Conserved strings in eight Majorana fermions with five couplings

The γᵢ are Hermitian, with γᵢγⱼ + γⱼγᵢ = 2δᵢⱼ, and act on 16 states, of both fermion parities. A string is a Hermitian product such as iγ₁γ₂, and squares to 1. Find the lowest eigenvalue E₀, and the next, of
  (a) H = −2iγ₁γ₅ + 3γ₁γ₂γ₃γ₇ − γ₁γ₃γ₅γ₈ + 3γ₁γ₄γ₆γ₈ − 2γ₂γ₃γ₅γ₆
  (b) H = −iγ₁γ₅ + 2γ₁γ₂γ₃γ₇ + 3γ₁γ₃γ₅γ₈ + 2γ₁γ₄γ₆γ₈ − 3γ₂γ₃γ₅γ₆
  (c) H = 3iγ₁γ₅ + 3γ₁γ₂γ₃γ₇ + 3γ₁γ₃γ₅γ₈ + γ₁γ₄γ₆γ₈ + 3γ₂γ₃γ₅γ₆

Lower bounds are rounded down. Percentages come from the rounded numbers as printed.

(a) A sum Σ aP of mutually anticommuting strings squares to Σ a², so it is at least −√(Σ a²). Splitting the terms into such groups,
  −2iγ₁γ₅ + 3γ₁γ₂γ₃γ₇ + 3γ₁γ₄γ₆γ₈ ≥ −√(4 + 9 + 9) = −√22
  −2γ₂γ₃γ₅γ₆ − γ₁γ₃γ₅γ₈ ≥ −3 (term by term)
and E₀ ≥ −3 − √22 ≥ −7.6905.

The independent strings q₁ = γ₁γ₅γ₆γ₇ and q₂ = γ₁γ₃γ₅γ₈ commute with each other and with every term, so each can be set to ±1. Since γ₂γ₃γ₅γ₆ = −q₁·γ₁γ₂γ₃γ₇, γ₁γ₃γ₅γ₈ = q₂,
  H = −q₂ − 2iγ₁γ₅ + (3 + 2q₁)γ₁γ₂γ₃γ₇ + 3γ₁γ₄γ₆γ₈.
Here iγ₁γ₅, γ₁γ₂γ₃γ₇ and γ₁γ₄γ₆γ₈ anticommute. In a sector their sum is traceless, and gives a square root with either sign.

Each row is a sector. Its lowest level is the constant, if any, minus the length of each vector of coefficients.
q₁ q₂ | constant | coefficients of iγ₁γ₅, γ₁γ₂γ₃γ₇, γ₁γ₄γ₆γ₈ | lowest level
+ + | −1 | (−2, 5, 3) | −1 − √38 ≈ −7.164
+ − | 1 | (−2, 5, 3) | 1 − √38 ≈ −5.164
− + | −1 | (−2, 1, 3) | −1 − √14 ≈ −4.742
− − | 1 | (−2, 1, 3) | 1 − √14 ≈ −2.742

Each choice of the q's and of the roots' signs holds two states. So E₀ = −1 − √38 ≈ −7.1644, with two states. The next level is 1 − √38, and the gap is 2. The first bound was 7.3% too low.

(b) Grouping the terms,
  −iγ₁γ₅ − 3γ₂γ₃γ₅γ₆ + 2γ₁γ₄γ₆γ₈ ≥ −√(1 + 9 + 4) = −√14
  2γ₁γ₂γ₃γ₇ + 3γ₁γ₃γ₅γ₈ ≥ −5 (term by term)
and E₀ ≥ −5 − √14 ≥ −8.7417.

As before,
  H = 3q₂ − iγ₁γ₅ + (2 + 3q₁)γ₁γ₂γ₃γ₇ + 2γ₁γ₄γ₆γ₈.

q₁ q₂ | constant | coefficients of iγ₁γ₅, γ₁γ₂γ₃γ₇, γ₁γ₄γ₆γ₈ | lowest level
+ + | 3 | (−1, 5, 2) | 3 − √30 ≈ −2.477
+ − | −3 | (−1, 5, 2) | −3 − √30 ≈ −8.477
− + | 3 | (−1, −1, 2) | 3 − √6 ≈ 0.551
− − | −3 | (−1, −1, 2) | −3 − √6 ≈ −5.449

Each choice of the q's and of the roots' signs holds two states. So E₀ = −3 − √30 ≈ −8.4772, with two states. The next level is −3 − √6, and the gap is −√6 + √30 ≈ 3.0277. The first bound was 3.1% too low.

(c) Grouping the terms,
  3iγ₁γ₅ + 3γ₂γ₃γ₅γ₆ + γ₁γ₄γ₆γ₈ ≥ −√(9 + 9 + 1) = −√19
  3γ₁γ₂γ₃γ₇ + 3γ₁γ₃γ₅γ₈ ≥ −6 (term by term)
and E₀ ≥ −6 − √19 ≥ −10.3589.

As before,
  H = 3q₂ + 3iγ₁γ₅ + (3 − 3q₁)γ₁γ₂γ₃γ₇ + γ₁γ₄γ₆γ₈.

q₁ q₂ | constant | coefficients of iγ₁γ₅, γ₁γ₂γ₃γ₇, γ₁γ₄γ₆γ₈ | lowest level
+ + | 3 | (3, 0, 1) | 3 − √10 ≈ −0.162
+ − | −3 | (3, 0, 1) | −3 − √10 ≈ −6.162
− + | 3 | (3, 6, 1) | 3 − √46 ≈ −3.782
− − | −3 | (3, 6, 1) | −3 − √46 ≈ −9.782

Each choice of the q's and of the roots' signs holds two states. So E₀ = −3 − √46 ≈ −9.7823, with two states. The next level is −3 − √10, and the gap is −√10 + √46 ≈ 3.6201. The first bound was 5.9% too low.